Anticommuting sets for six Pauli strings on five qubits

Each site has a spin ½ with Pauli matrices X, Y, Z, and a string is a product of these. Enclose the lowest eigenvalue E₀ of
  (a) H = −4X₂ − 3X₁Y₄ + 2Y₂Z₄ − 4X₃X₄ − Z₄X₅ − 4Z₂Z₄X₅
  (b) H = −X₂ + X₁Y₄ + Y₂Z₄ + X₃X₄ + Z₄X₅ − Z₂Z₄X₅
  (c) H = 3X₂ − X₁Y₄ + 4Y₂Z₄ − 3X₃X₄ + 3Z₄X₅ − 3Z₂Z₄X₅

Bounds are rounded outwards (lower ones down, upper ones up). Percentages come from the rounded numbers as printed.

(a) Giving each term its own lowest eigenvalue, E₀ ≥ −18. These terms anticommute:
  X₂ with Y₂Z₄, Z₂Z₄X₅
  X₁Y₄ with Y₂Z₄, X₃X₄, Z₄X₅, Z₂Z₄X₅
  Y₂Z₄ with X₃X₄, Z₂Z₄X₅
  X₃X₄ with Z₄X₅, Z₂Z₄X₅
A sum Σ aP of mutually anticommuting strings squares to Σ a², so it is at least −√(Σ a²). Splitting the terms into such groups,
  −4X₂ + 2Y₂Z₄ − 4Z₂Z₄X₅ ≥ −√(16 + 4 + 16) = −6
  −4X₃X₄ − 3X₁Y₄ − Z₄X₅ ≥ −√(16 + 9 + 1) = −√26
and E₀ ≥ −6 − √26 ≥ −11.0991.

Putting a = ⟨P⟩ gives Σ⟨P⟩² ≤ 1 on any such set. These inequalities can be added with weights, even where the sets overlap. The weighted sets
  2 × {X₁Y₄, X₃X₄, Z₄X₅}
  5 × {X₂, Y₂Z₄, Z₂Z₄X₅}
  4 × {X₁Y₄, Y₂Z₄, X₃X₄, Z₂Z₄X₅}
add up to 5⟨X₂⟩² + 6⟨X₁Y₄⟩² + 9⟨Y₂Z₄⟩² + 6⟨X₃X₄⟩² + 2⟨Z₄X₅⟩² + 9⟨Z₂Z₄X₅⟩² ≤ 11. By Cauchy–Schwarz, with each squared coupling divided by its coefficient in that sum,
  ⟨H⟩² ≤ 11·(16/5 + 9/6 + 4/9 + 16/6 + 1/2 + 16/9) = 4994/45,
so E₀ ≥ −10.5346.

For an upper bound, take these blocks side by side (unnormalized, with Z = 1 on ↑):
  |↑⟩ + |↓⟩ on site 1, with ⟨X₁⟩ = 1
  5|↑↑⟩ + (−2 + 2i)|↑↓⟩ + (3 − i)|↓↑⟩ + (−3 + 2i)|↓↓⟩ on sites 2 and 4, with ⟨X₂⟩ = 25/28, ⟨X₄⟩ = −3/4, ⟨Y₄⟩ = 13/28, ⟨Z₄⟩ = 1/4, ⟨Y₂Z₄⟩ = −1/4, ⟨Z₂Z₄⟩ = 5/14
  |↑⟩ − |↓⟩ on site 3, with ⟨X₃⟩ = −1
  |↑⟩ + |↓⟩ on site 5, with ⟨X₅⟩ = 1
A term's mean is the product of its parts' means in the blocks. This gives ⟨H⟩ = −4·(25/28) − 3·(13/28) + 2·(−1/4) − 4·(−1)·(−3/4) − 1/4 − 4·(5/14) = −71/7 ≤ −10.1428.

Hence −10.5346 ≤ E₀ ≤ −10.1428, a gap of 3.9% of the trial energy's depth below the spectrum's mean (at 0). Numerically (uncertified) E₀ ≈ −10.1863, so the lower bound has 89% of the slack.

(b) Term by term, E₀ ≥ −6. Grouping the terms,
  −X₂ + Y₂Z₄ − Z₂Z₄X₅ ≥ −√(1 + 1 + 1) = −√3
  X₃X₄ + X₁Y₄ + Z₄X₅ ≥ −√(1 + 1 + 1) = −√3
and E₀ ≥ −2√3 ≥ −3.4642.

The weighted sets
  2 × {X₁Y₄, X₃X₄, Z₄X₅}
  2 × {X₂, Y₂Z₄, Z₂Z₄X₅}
  1 × {X₁Y₄, Y₂Z₄, X₃X₄, Z₂Z₄X₅}
add up to 2⟨X₂⟩² + 3⟨X₁Y₄⟩² + 3⟨Y₂Z₄⟩² + 3⟨X₃X₄⟩² + 2⟨Z₄X₅⟩² + 3⟨Z₂Z₄X₅⟩² ≤ 5. By Cauchy–Schwarz,
  ⟨H⟩² ≤ 5·(1/2 + 1/3 + 1/3 + 1/3 + 1/2 + 1/3) = 35/3,
so E₀ ≥ −3.4157.

For an upper bound, take these blocks side by side:
  |↑⟩ − |↓⟩ on site 1, with ⟨X₁⟩ = −1
  (1 − 2i)|↑↑⟩ + (3 − 2i)|↑↓⟩ + (1 − 2i)|↓↑⟩ + 6|↓↓⟩ on sites 2 and 4, with ⟨X₂⟩ = 46/59, ⟨X₄⟩ = 26/59, ⟨Y₄⟩ = 32/59, ⟨Z₄⟩ = −39/59, ⟨Y₂Z₄⟩ = −24/59, ⟨Z₂Z₄⟩ = 23/59
  |↑⟩ − |↓⟩ on site 3, with ⟨X₃⟩ = −1
  |↑⟩ + |↓⟩ on site 5, with ⟨X₅⟩ = 1
This gives ⟨H⟩ = −46/59 + (−1)·(32/59) − 24/59 + (−1)·(26/59) − 39/59 − 23/59 = −190/59 ≤ −3.2203.

Hence −3.4157 ≤ E₀ ≤ −3.2203, a gap of 6.1% of the trial energy's depth below the spectrum's mean (at 0). Numerically E₀ ≈ −3.2361, so the lower bound has 92% of the slack.

(c) Term by term, E₀ ≥ −17. Grouping the terms,
  3X₂ + 4Y₂Z₄ − 3Z₂Z₄X₅ ≥ −√(9 + 16 + 9) = −√34
  −3X₃X₄ − X₁Y₄ + 3Z₄X₅ ≥ −√(9 + 1 + 9) = −√19
and E₀ ≥ −√19 − √34 ≥ −10.1899.

The weighted sets
  3 × {X₁Y₄, X₃X₄, Z₄X₅}
  4 × {X₂, Y₂Z₄, Z₂Z₄X₅}
  1 × {X₁Y₄, Y₂Z₄, X₃X₄, Z₂Z₄X₅}
add up to 4⟨X₂⟩² + 4⟨X₁Y₄⟩² + 5⟨Y₂Z₄⟩² + 4⟨X₃X₄⟩² + 3⟨Z₄X₅⟩² + 5⟨Z₂Z₄X₅⟩² ≤ 8. By Cauchy–Schwarz,
  ⟨H⟩² ≤ 8·(9/4 + 1/4 + 16/5 + 9/4 + 9/3 + 9/5) = 102,
so E₀ ≥ −√102 ≥ −10.0996.

For an upper bound, take these blocks side by side:
  |↑⟩ + |↓⟩ on site 1, with ⟨X₁⟩ = 1
  (2 − 3i)|↑↑↑⟩ + (−3 + 3i)|↑↑↓⟩ + i|↑↓↑⟩ + (2 − i)|↑↓↓⟩ − 6|↓↑↑⟩ + 7|↓↑↓⟩ + (−2 + 2i)|↓↓↓⟩ on sites 2, 4 and 5, with ⟨X₂⟩ = −3/5, ⟨X₄⟩ = −2/5, ⟨Y₄⟩ = 1/5, ⟨Y₂Z₄⟩ = −41/65, ⟨Z₄X₅⟩ = −56/65, ⟨Z₂Z₄X₅⟩ = 28/65
  |↑⟩ − |↓⟩ on site 3, with ⟨X₃⟩ = −1
This gives ⟨H⟩ = 3·(−3/5) − 1/5 + 4·(−41/65) − 3·(−1)·(−2/5) + 3·(−56/65) − 3·(28/65) = −48/5 = −9.6.

Hence −10.0996 ≤ E₀ ≤ −9.6, a gap of 5.2% of the trial energy's depth below the spectrum's mean (at 0). Numerically E₀ ≈ −9.6332, so the lower bound has 93% of the slack.